Casimir bounds for Cu₁₅ as a 15-site fragment of the triangular lattice

All 15 sites are Cu²⁺ (s = 1/2). H = Σ J Sᵢ·Sⱼ over 30 bonds (model values, cm⁻¹):
J = 100 on 1–2, 1–3, 2–5, 3–5, 4–5, 4–8, 5–6, 5–8, 5–9, 6–9, 7–8, 7–11, 8–9, 8–12, 8–13, 9–10, 9–13, 9–14, 10–15, 11–12, 14–15
J = −20 on 2–3, 2–4, 3–6, 4–7, 6–10, 7–12, 10–14, 12–13, 13–14
Bound E₀, the lowest of its 32,768 energies, by splitting H into solvable pieces.

Bounds are rounded outwards (lower ones down, upper ones up). Gaps, the slack and its shares come from the printed numbers.

If H is a sum of pieces, E₀ is at least the sum of their lowest eigenvalues. S(A) sums the spins on the sites A, so S(A)² = Σ s(s+1) + 2Σ Sᵢ·Sⱼ. Two such spins of sizes a and b, coupled to c (written a ⊗ b → c), have S(A)·S(B) = [c(c+1) − a(a+1) − b(b+1)]/2. Images are under the 6 symmetries generated by (2 3)(4 6)(7 10)(8 9)(11 15)(12 14) and (1 11)(2 7)(3 12)(5 8)(6 13)(10 14).

Minimizing each bond, E₀ ≥ −21×100×(1/2)×(1/2 + 1) − 9×20×(1/2)×(1/2) = −1620. That would need S₅·S(2,3,4,6,8,9) = −6×0.75 = −4.5, below its minimum −2.

A star is a site with some of its neighbours. A linear program shares the couplings among stars:
  50 S₅·S(2,3,4,6,8) ≥ −50×(1/2)×(5/2 + 1) = −87.5 [6 images]
  100 S₁·S(2,3) ≥ −100×(1/2)×(1 + 1) = −100; likewise S₁₁·S(7,12) and S₁₅·S(10,14)
  −20 S₂·S₃ ≥ −20×(1/2)×(1/2) = −5; likewise S₇·S₁₂ and S₁₀·S₁₄
  −20 S₂·S₄ ≥ −20×(1/2)×(1/2) = −5; likewise S₃·S₆, S₄·S₇, S₆·S₁₀, S₁₂·S₁₃ and S₁₃·S₁₄
Pairs in several pieces get their full J: 2×50 = 100 on 2–5, 4–5, 5–8 (and pairs equivalent by symmetry). So E₀ ≥ −6×87.5 − 3×100 − 3×5 − 6×5 = −870. Triangles such as S(1,2,3)² gain nothing. Bicliques such as S(1,5)·S(2,3) gain nothing.

S(A)², S(B)² and S(A)·S(B) commute, so mixed pieces are solvable too, bonded or not:
  30 S₅·S(2,3,4,6,8) + 3 S(2,3,4,6,8)² is least at 1/2 ⊗ 5/2 → 2: 30×(−1.75) + 3×8.75 = −26.25 [6 images]
  −6 S(4,5)·S(7,12,13) + 4.5 S(4,5)² − 5.5 S(7,12,13)² is least at 1 ⊗ 3/2 → 5/2: −6×1.5 + 4.5×2 − 5.5×3.75 = −20.625 [6 images]
  20 S₅·S(2,3,4,8) + 2.5 S(2,3,4,8)² is least at 1/2 ⊗ 2 → 3/2: 20×(−1.5) + 2.5×6 = −15 [6 images]
  100 S₁·S(2,3) ≥ −100×(1/2)×(1 + 1) = −100; likewise S₁₁·S(7,12) and S₁₅·S(10,14)
  −20 S₂·S₃ ≥ −20×(1/2)×(1/2) = −5; likewise S₇·S₁₂ and S₁₀·S₁₄
  −20 S₂·S₄ ≥ −20×(1/2)×(1/2) = −5; likewise S₃·S₆, S₄·S₇, S₆·S₁₀, S₁₂·S₁₃ and S₁₃·S₁₄
  −5 S₂·S₈ ≥ −5×(1/2)×(1/2) = −1.25; likewise S₃·S₉, S₅·S₇, S₅·S₁₀, S₈·S₁₄ and S₉·S₁₂
  −5 S₂·S₉ ≥ −5×(1/2)×(1/2) = −1.25; likewise S₃·S₈, S₅·S₁₂, S₅·S₁₄, S₇·S₉ and S₈·S₁₀
Pairs in several pieces get their full J: 2×6 + 2×5 − 2×11 − 20 = −20 on 2–3; 2×6 + 5 − 6 − 11 − 20 = −20 on 2–4; 2×30 + 2×20 = 100 on 2–5, 5–8; 2×6 + 5 − 6 − 11 = 0 on 2–6; 6 + 5 − 5 − 6 = 0 on 2–8, 2–9; 2×30 + 20 + 9 + 6 + 5 = 100 on 4–5; 2×6 − 2×6 = 0 on 4–6, 4–9 (and pairs equivalent by symmetry). Subtract the squares' s(s+1) terms, 105×0.75 = 78.75. So E₀ ≥ −6×26.25 − 6×20.625 − 6×15 − 3×100 − 3×5 − 6×5 − 6×1.25 − 6×1.25 − 78.75 = −810.

Any state's mean energy bounds E₀ from above. A collinear state with 2, 3, 4, 6, 7, 10, 12, 13, 14 down frustrates 5–8, 5–9, 8–9 and gives −18×25 − 9×5 + 3×25 = −420. In a coupled state Sᵢ acts as gᵢS(A) (projection theorem), with g = 1 at first. Joining A to B adds the energy K times the product S(A)·S(B), where K = Σ J gᵢgⱼ over the bonds between them:
  Align S(2,3) to 1: g = 1/2, inner bonds −20×0.25 = −5.
  Align S(7,12) to 1: g = 1/2, inner bonds −20×0.25 = −5.
  Align S(10,14) to 1: g = 1/2, inner bonds −20×0.25 = −5.
  S₁ with S(2,3), 1/2 ⊗ 1 → 1/2: product (0.75 − 0.75 − 2)/2 = −1, K = 2×100×(1/2) = 100, energy −100; g scales by (0.75 − 1)/0.75 = −1/3 and 4/3.
  S(1,2,3) with S₄, 1/2 ⊗ 1/2 → 1: product (2 − 0.75 − 0.75)/2 = 0.25, K = −20×(2/3) = −40/3, energy −10/3; g scales by 1/2 and 1/2.
  S(10,14) with S₁₅, 1 ⊗ 1/2 → 1/2: product (0.75 − 2 − 0.75)/2 = −1, K = 2×100×(1/2) = 100, energy −100; g scales by (2 − 1)/0.75 = 4/3 and −1/3.
  S(7,12) with S₁₁, 1 ⊗ 1/2 → 1/2: product (0.75 − 2 − 0.75)/2 = −1, K = 2×100×(1/2) = 100, energy −100; g scales by (2 − 1)/0.75 = 4/3 and −1/3.
  S₆ with S(10,14,15), 1/2 ⊗ 1/2 → 1: product (2 − 0.75 − 0.75)/2 = 0.25, K = −20×(2/3) = −40/3, energy −10/3; g scales by 1/2 and 1/2.
  S(7,11,12) with S₁₃, 1/2 ⊗ 1/2 → 1: product (2 − 0.75 − 0.75)/2 = 0.25, K = −20×(2/3) = −40/3, energy −10/3; g scales by 1/2 and 1/2.
  S(1,2,3,4) with S₅, 1 ⊗ 1/2 → 1/2: product (0.75 − 2 − 0.75)/2 = −1, K = 2×100×(1/3) + 100×(1/2) = 350/3, energy −350/3; g scales by (2 − 1)/0.75 = 4/3 and −1/3.
  S(6,10,14,15) with S₉, 1 ⊗ 1/2 → 1/2: product (0.75 − 2 − 0.75)/2 = −1, K = 100×(1/2) + 2×100×(1/3) = 350/3, energy −350/3; g scales by (2 − 1)/0.75 = 4/3 and −1/3.
  S(7,11,12,13) with S₈, 1 ⊗ 1/2 → 1/2: product (0.75 − 2 − 0.75)/2 = −1, K = 2×100×(1/3) + 100×(1/2) = 350/3, energy −350/3; g scales by (2 − 1)/0.75 = 4/3 and −1/3.
  S(1…5) with S(7,8,11,12,13), 1/2 ⊗ 1/2 → 1: product (2 − 0.75 − 0.75)/2 = 0.25, K = −20×(4/9)×(2/3) + 100×(−1/3)×(2/3) + 100×(−1/3)×(−1/3) = −460/27, energy −115/27; g scales by 1/2 and 1/2.
  S(1…5,7,8,11,12,13) with S(6,9,10,14,15), 1 ⊗ 1/2 → 3/2: product (3.75 − 2 − 0.75)/2 = 0.5, K = −20×(2/9)×(2/3) + 100×(−1/6)×(2/3) + 2×100×(−1/3)×(−1/6) + 100×(−1/3)×(1/3) − 20×(1/3)×(4/9) = −460/27, energy −230/27.
So E₀ ≤ −3×5 − 3×100 − 3×10/3 − 3×350/3 − 115/27 − 230/27 = −6190/9, with S = 3/2.

method | certified E₀ | relative gap to −734.17
30 bonds | ≥ −1620.00 | 121%
+ 273 stars | ≥ −870.00 | 19%
+ 16 triangles | ≥ −870.00 | 19%
+ 18 bicliques | ≥ −870.00 | 19%
42 pieces as above | ≥ −810.00 | 10%
best mixed pieces found on pairs, ≤ 6 connected sites, stars or bicliques (0.2 s) | ≥ −785.11 | 6.9%
SDP, ⟨O†O⟩ ≥ 0 for O linear in the spins (22 moments, <0.1 s) | ≥ −1335.18 | 82%
SDP, O quadratic (736 moments, 0.9 s) | ≥ −741.38 | 0.98%
collinear | ≤ −420.00 | 43%
coupled | ≤ −687.77 | 6.3%
matrix-product state (70 multiplets kept, S = 3/2, 0.9 s) | ≤ −734.17 | 0

Uncertified ⟨Sᵢ·Sⱼ⟩, averaged over images, in the matrix-product state (coupled state in brackets): −0.491 (−0.500) on 1–2, 0.250 (0.250) on 2–3, 0.164 (0.120) on 2–4, −0.406 (−0.333) on 2–5, −0.267 (−0.278) on 4–5, −0.004 (0.028) on 5–8. The last split's slack, −734.17 + 810 = 75.83, divides among its pieces by how far their means in that state (from unrounded correlations) exceed their minima:
piece | mean | minimum | share with images
−6 S(4,5)·S(7,12,13) + 4.5 S(4,5)² − 5.5 S(7,12,13)² | −17.0 | −20.625 | 29%
20 S₅·S(2,3,4,8) + 2.5 S(2,3,4,8)² | −12.77 | −15 | 18%
−20 S₂·S₄ | −3.27 | −5 | 14%
30 S₅·S(2,3,4,6,8) + 3 S(2,3,4,6,8)² | −24.74 | −26.25 | 12%
−5 S₂·S₈ | 0.1 | −1.25 | 11%
−5 S₂·S₉ | 0.06 | −1.25 | 10%
100 S₁·S(2,3) | −98.2 | −100 | 7%
−20 S₂·S₃ | −4.997 | −5 | <0.5%
Rounding makes the shares total 101%.